Six pairs in 20 evenly spaced levels, with a coupling of finite range in energy

A grain has 20 twofold levels at ε₁, …, ε₂₀ = 0, 1, …, 19. With b_i† creating a pair in level i and n_i = b_i†b_i = 0 or 1, H = Σ 2ε_i n_i − Σ G_ij b_i†b_j, where G_ij = 0.6 for |i − j| ≤ 2 and 0 beyond. Bound the lowest energy E of 12 electrons that are all paired (38,760 states).

After allowing for any numerical error, bounds are rounded outwards (lower ones down, upper ones up). Gaps come from the printed numbers.

The best single filling of six levels gives E ≤ 30 − 3.6 = 26.4. Second-order perturbation theory lowers that by 0.6²/2 + 0.6²/4 + 0.6²/4 ≈ 0.360, to 26.040, which the bounds below show to be over E. ⟨H⟩ is linear in the positive matrix P_ij = ⟨b_i†b_j⟩ of trace 6, and a single pair's energies are ≥ −0.92, 1.36, 3.38, 5.39, …, so E ≥ 6·(−0.92) = −5.52. Yang's cap of 6·15/20 = 9/2 on P's eigenvalues gives E ≥ (9/2)·(−0.92) + (3/2)·1.36 ≥ −2.10.

Projected BCS gives E ≤ 25.9411 and diagonalization gives E ≤ 25.9250, a gain of 0.475 on the single filling, and gaps are shares of that. Minimizing ⟨H⟩ under more and more conditions that every state obeys (⪰ 0 marks a Gram matrix) gives lower bounds:
(1) P ⪰ 0, ⟨n_i⟩ ≤ 1 and Σ⟨n_i⟩ = 6 (210 moments, 90 ms): E ≥ 15.0643, gap 2286%. This optimum has |P(1,2)| = 1.00, above √((1 − ⟨n₁⟩)(1 − ⟨n₂⟩)) = √((1 − 1.00)(1 − 1.00)), which (2) forbids.
(2) Holes, ⟨b_i b_j†⟩ ⪰ 0 (210 moments, 0.1 s): E ≥ 25.8686, gap 12%.
(3) Positive density matrices for all 190 sets of two levels (400 moments, 0.6 s): E ≥ 25.8686, no gain to these digits.
(4) ⟨n_i n_j⟩ ⪰ 0 and Σ_j ⟨n_i n_j⟩ = 6⟨n_i⟩ (400 moments, 0.7 s): E ≥ 25.9144, gap 2.2%. This optimum violates (5), with the eigenvalue −0.0051 at k = 6.
(5) The 40 matrices ⟨m b_i†b_j + (1 − m) b_j b_i†⟩ ⪰ 0, with m = n_k or 1 − n_k and i, j ≠ k (400 moments, 1 s): E ≥ 25.9187, gap 1.3%.
At (5), dropping (2) gives 25.9187, (3) gives 25.8686 and (4) gives 25.9184.

Some of the moments at some of these optima (uncertified), beside the trial states':
optimum | (1) | (2) | (4) | (5) | projected BCS | diagonalization
⟨n₁⟩ | 1.00 | 1.00 | 1.00 | 1.00 | 1.00 | 1.00
⟨n₃⟩ | 1.00 | 1.00 | 1.00 | 1.00 | 1.00 | 1.00
⟨n₄⟩ | 1.00 | 0.99 | 1.00 | 1.00 | 1.00 | 1.00
⟨n₅⟩ | 1.00 | 0.94 | 0.96 | 0.96 | 0.96 | 0.96
⟨n₆⟩ | 0.86 | 0.81 | 0.85 | 0.84 | 0.84 | 0.85
⟨n₇⟩ | 0.12 | 0.19 | 0.15 | 0.16 | 0.16 | 0.15
⟨n₈⟩ | 0.02 | 0.06 | 0.04 | 0.04 | 0.04 | 0.04
⟨n₉⟩ | 0.002 | 0.01 | 0.004 | 0.005 | 0.004 | 0.004
⟨n₁₀⟩ | 0.0001 | 0.0007 | 0.0004 | 0.0005 | 0.0004 | 0.0004
P(6,1) | 0.93 | 0.0008 | 0.0005 | 0.0006 | 0.0005 | 0.0005
P(6,5) | 0.93 | 0.10 | 0.07 | 0.08 | 0.07 | 0.07
P(6,7) | 0.32 | 0.36 | 0.30 | 0.31 | 0.32 | 0.30
P(6,8) | 0.13 | 0.21 | 0.19 | 0.18 | 0.16 | 0.18
P's top eigenvalue | 6.00 | 1.22 | 1.15 | 1.15 | 1.15 | 1.14

So E is 25.9187 to 25.9250, with the lower bound from step (5), whose own certificate isn't printed. Other sectors are bounded by separate runs of step (5) and of the trial states. With levels 6 and 7 blocked by single electrons (energy 5 + 6) and five pairs in the rest, the total is 27.9999 to 28.0001. Breaking that pair changes the energy by 2.0749 to 2.0814, against 1 without interaction. With levels 5 and 7 blocked by single electrons (energy 4 + 6) and five pairs in the rest, the total is 28.9083 to 28.9084. Breaking that pair changes the energy by 2.9833 to 2.9897, against 2 without interaction.